The magnetization curve of the spin-1 XX chain with single-ion anisotropy

Each site n ∈ ℤ has a spin Sₙ of length 1 (ħ = 1), and

H = H₀ − h Sᶻ_total, with H₀ = Σₙ [SˣₙSˣₙ₊₁ + SʸₙSʸₙ₊₁ − 0.5 (Sᶻₙ)²].

Bound M, the ground state's Sᶻ per site, for h ≥ 0.

Bounds on energies, M and h are rounded outwards (lower ones down, upper ones up). Widths come from the printed bounds.

Let e(h) be the ground-state energy per site. At h = 1, the translates of

K = 0.15 (Sˣ₁Sˣ₂ + Sʸ₁Sʸ₂) + 0.35 (Sˣ₂Sˣ₃ + Sʸ₂Sʸ₃) + 0.35 (Sˣ₃Sˣ₄ + Sʸ₃Sʸ₄) + 0.15 (Sˣ₄Sˣ₅ + Sʸ₄Sʸ₅) − 0.05 (Sᶻ₁)² − 0.15 (Sᶻ₂)² − 0.1 (Sᶻ₃)² − 0.15 (Sᶻ₄)² − 0.05 (Sᶻ₅)² − 0.05 Sᶻ₁ − 0.25 Sᶻ₂ − 0.4 Sᶻ₃ − 0.25 Sᶻ₄ − 0.05 Sᶻ₅

add up to H. The lowest sectors of K begin at −1.620 for total Sᶻ = 1 (45 states), −1.649 for 2 (30), −1.6512 for 3 (15) and −1.609 for 4 (5). So e(1) ≥ −1.652.

Below, L ≤ e comes in the same way from clusters of up to seven spins, with optimized weights. These are separate certificates, which are not printed, and L(1) = −1.641 improves on the bound from K. A matrix-product state with ⟨H₀⟩ ≤ ε and magnetization m (both rounded safely) gives e ≤ U = ε − hm, rounded up. Reversing all spins shows that M ≥ 0 for h > 0. A ground state at h is a trial state at h′, so (h′ − h)M ≤ U(h) − L(h′), and the best h′ on each side gives the last column. A cluster certificate proves M = 1 for h > 1.501.

h | ε | m | U | L | proved M
0 | −1.3744 | 0 | −1.3744 | −1.391 | within ±0.13
0.2 | −1.3648 | 0.095 | −1.3838 | −1.399 | 0 to 0.23
0.4 | −1.3346 | 0.1953 | −1.4127 | −1.428 | 0.06 to 0.33
0.6 | −1.2812 | 0.3019 | −1.4623 | −1.477 | 0.17 to 0.43
0.8 | −1.2002 | 0.4174 | −1.5341 | −1.548 | 0.28 to 0.54
1 | −1.0846 | 0.5455 | −1.6301 | −1.641 | 0.41 to 0.66
1.2 | −0.9234 | 0.6918 | −1.7535 | −1.7621 | 0.56 to 0.81
1.4 | −0.7017 | 0.8619 | −1.9083 | −1.9143 | 0.73 to 0.96
1.6 | −0.5 | 1 | −2.1 | −2.1 | 1

The trial magnetization rises at every step of this grid until it saturates.

At h = 0.8, the rows 0.6 and 1 give (−1.477 + 1.5341)/0.2 ≤ M ≤ (−1.5341 + 1.641)/0.2. That interval depends on the cluster as follows. The row S₁…S₅ beats the −1.652 of K on the same cluster, because K has simple weights in place of the optimal ones.

cluster | L(0.6) | L(1) | M(0.8) | width, as a part of saturation | time
S₁S₂ | −1.687 | −1.75001 | 0 to 1 | 100% | 0.03 s
S₁S₂S₃ | −1.554 | −1.688 | 0 to 0.77 | 77% | 0.06 s
S₁…S₄ | −1.505 | −1.669 | 0.14 to 0.68 | 54% | 0.09 s
S₁…S₅ | −1.488 | −1.651 | 0.23 to 0.59 | 36% | 0.3 s
S₁…S₆ | −1.482 | −1.645 | 0.26 to 0.56 | 30% | 1 s
up to 7 spins | −1.477 | −1.641 | 0.28 to 0.54 | 26% | 3 s

The rounded table can't prove an exactly flat plateau, but it limits how wide one can be. A state of magnetization M has ⟨H₀⟩ ≥ L + hM for every row of the first table. To be a ground state it must lie at or below every trial energy, which is possible only between the fields listed here for chosen values of M.

M | ⟨H₀⟩ ≥ | lowest h | highest h
0 | −1.391 | 0 | (−1.3648 + 1.391)/0.095 ≤ 0.28
1/2 | −1.141 | (−1.141 + 1.2002)/(0.5 − 0.4174) ≥ 0.71 | (−0.9234 + 1.141)/(0.6918 − 0.5) ≤ 1.14